10 repelling beads joined by 10 springs into a ring of 10

Classical beads a to j move in three dimensions. Each of the springs ab, aj, bc, cd, de, ef, fg, gh, hi, ij has the energy r²/2, and each of the 45 pairs of beads adds 1/r, r being their distance. Springs can cross. Enclose the lowest energy E₀.

Bounds are rounded outwards (lower ones down, upper ones up), the best c down, and energies in other dimensions up. Gaps come from the printed bounds.

For any w > 0, 1/r ≥ m(w) − wr²/2 with m = (3/2)w^(1/3), and equality at w = 1/r³. Giving each pair a weight w leaves Σ m(w) plus a quadratic form in the positions, with the matrix Ω = L − L(w), where L is the springs' graph Laplacian and L(w) that of the weights. So Ω ⪰ 0 proves E₀ ≥ Σ m(w).

Equal weights. The degrees are 2, 2, 2, 2, 2, 2, 2, 2, 2, 2, and det(λ − L) = λ(λ − 4)(λ² − 3λ + 1)²(λ² − 5λ + 5)². Its lowest nonzero root, 0.38197, must cover the eigenvalue 10w of L(w), so w = 0.03819 (rounded down) and E₀ ≥ 22.73.

Paths. There are 10, 10, 10, 10, 5 pairs at graph distances D = 1, 2, 3, 4, 5. Try w = c/D³. By Cauchy–Schwarz a pair's r² is at most D times the sum of r² along a shortest path, so it loads each spring there by c/D², shared equally among such paths. The loads, divided by c, are
ab aj bc cd de ef fg gh hi ij: 1 + 2/4 + 3/9 + 4/16 + (5/2)/25 = 2.1833
Loads up to 1 keep Ω ⪰ 0, so c ≈ 0.4580. The unrounded c gives m ≈ 1.1562, 0.5781, 0.3854, 0.2891, 0.2312 and E₀ ≥ 25.24. Testing Ω directly allows c = 0.5274, for 26.46.

Free weights. E is convex in the Gram matrix of the beads, so its minimum in 9 dimensions is easy to find, and its unrounded distances give the best w, here rounded down.
pairs | D | r | w | m
ab aj bc cd de ef fg gh hi ij | 1 | 1.336 | 0.418 | 1.12154
ac ai bd bj ce df eg fh gi hj | 2 | 2.542 | 0.0608 | 0.58983
ad ah be bi cf cj dg eh fi gj | 3 | 3.499 | 0.0233 | 0.42843
ae ag bf bh cg ci dh dj ei fj | 4 | 4.113 | 0.0143 | 0.36409
af bg ch di ej | 5 | 4.325 | 0.0123 | 0.34625
Ω has the diagonal 0.955, 0.955, 0.955, 0.955, 0.955, 0.955, 0.955, 0.955, 0.955, 0.955, and exact elimination finds only the positive pivots 0.955, 0.600, 0.456, 0.363, 0.285, 0.208, 0.122, 0.03, 0.01. So E₀ ≥ 26.770. Weights of 14 digits (<0.01 s) give 26.792181, and with the best of 150 descents in 3D,
26.792181 ≤ E₀ ≤ 26.792182.

Relative to the upper bound, the gap is 15% with equal weights, 5.8% with paths, 1.2% with the best c and under 0.0001% with free weights. The relaxed optimum spans 2 dimensions (numerically), with Σx² = 23.4, 23.4 along its principal axes. In a ground state the form ½ Σ Ω_ij x_i·x_j of the 14-digit weights can't exceed their gap, 1×10⁻⁶. Past its lowest 3, the eigenvalues of that Ω exceed 0.47, so the squared distances from a plane sum to at most 5×10⁻⁶. In 1D the best found is 35.541.